Ground state of 7 logarithmic charges on the interval (0, 1) beside 2 fixed charges

7 classical unit charges move on the interval (0, 1), with the pair energy −ln|x − x′|. Each also has the energy U(x) = −(3/2) ln|x| − 5 ln|x − 1|, from a charge 3/2 fixed at 0 and a charge 5 fixed at 1. Find the lowest energy E₀, and how close small clusters come to it from below.

Bounds are rounded outwards (lower ones down, upper ones up). Gaps come from the printed bounds.

With the order fixed, every term is convex, so the energy lies above its tangent plane and a stationary point is that sector's minimum. Following Stieltjes, let y = Π(x − x_i). The force on x_i from the other mobile charges is y″/(2y′), and must equal U′ = −(3/2)/x − 5/(x − 1). So (x² − x)y″ + (13x − 3)y′ vanishes at all 7 zeros of y, and is a multiple of y. The leading power fixes the factor as 133.

The operator acts as x ↦ 13x − 3, x² ↦ 28x² − 8x, x³ ↦ 45x³ − 15x², x⁴ ↦ 64x⁴ − 24x³, x⁵ ↦ 85x⁵ − 35x⁴, x⁶ ↦ 108x⁶ − 48x⁵, x⁷ ↦ 133x⁷ − 63x⁶. Matching powers from the top, each coefficient is the one before times −63/25, −1, −35/69, −3/11, −1/7, −1/15, −3/133, so y is proportional to the shifted Jacobi polynomial 120175x⁷ − 302841x⁶ + 302841x⁵ − 153615x⁴ + 41895x³ − 5985x² + 399x − 9, with zeros at 0.044, 0.115, 0.213, 0.331, 0.464, 0.605, 0.748.

The energy needs only symmetric functions. The discriminant Π(x_i − x_j)² is 2¹²·3¹²·5⁻¹⁹·7⁷·11⁻⁸·13³·19⁻⁶·23⁻¹⁰, while |y(0)| = 3²·5⁻²·11⁻¹·19⁻¹·23⁻¹ and |y(1)| = 2²·5⁻¹·13·19⁻¹·23⁻¹. So
E₀ = −16 ln 2 − 9 ln 3 + 17.5 ln 5 − 3.5 ln 7 + 5.5 ln 11 − 6.5 ln 13 + 9.5 ln 19 + 11.5 ln 23,
which lies between 60.923219 and 60.923220.

Cluster bounds, for comparison. Averaging over all subsets of m charges, E is 42/(m(m − 1)) times the mean energy of a subset in the weaker field tU, with t = (m − 1)/6. The same equation gives a subset's minimum. The last column is the gap per pair, relative to the unit coupling.
m | t | polynomial | best positions | minimum | factor | lower bound | gap
2 | 1/6 | 475x² − 342x + 27 | 0.09, 0.63 | 2.24082 | 21 | 47.057 | 66%
3 | 1/3 | 5225x³ − 5643x² + 1539x − 81 | 0.069, 0.33, 0.681 | 7.65537 | 7 | 53.587 | 35%
4 | 1/2 | 10925x⁴ − 15732x³ + 7182x² − 1140x + 45 | 0.058, 0.221, 0.453, 0.708 | 16.20070 | 7/2 | 56.702 | 20%
5 | 2/3 | 2013715x⁵ − 3624687x⁴ + 2313630x³ − 630990x² + 69255x − 2187 | 0.052, 0.167, 0.331, 0.525, 0.726 | 27.91279 | 21/10 | 58.616 | 11%
6 | 5/6 | … | 0.047, 0.136, 0.259, 0.408, 0.571, 0.738 | 42.81498 | 7/5 | 59.940 | 4.7%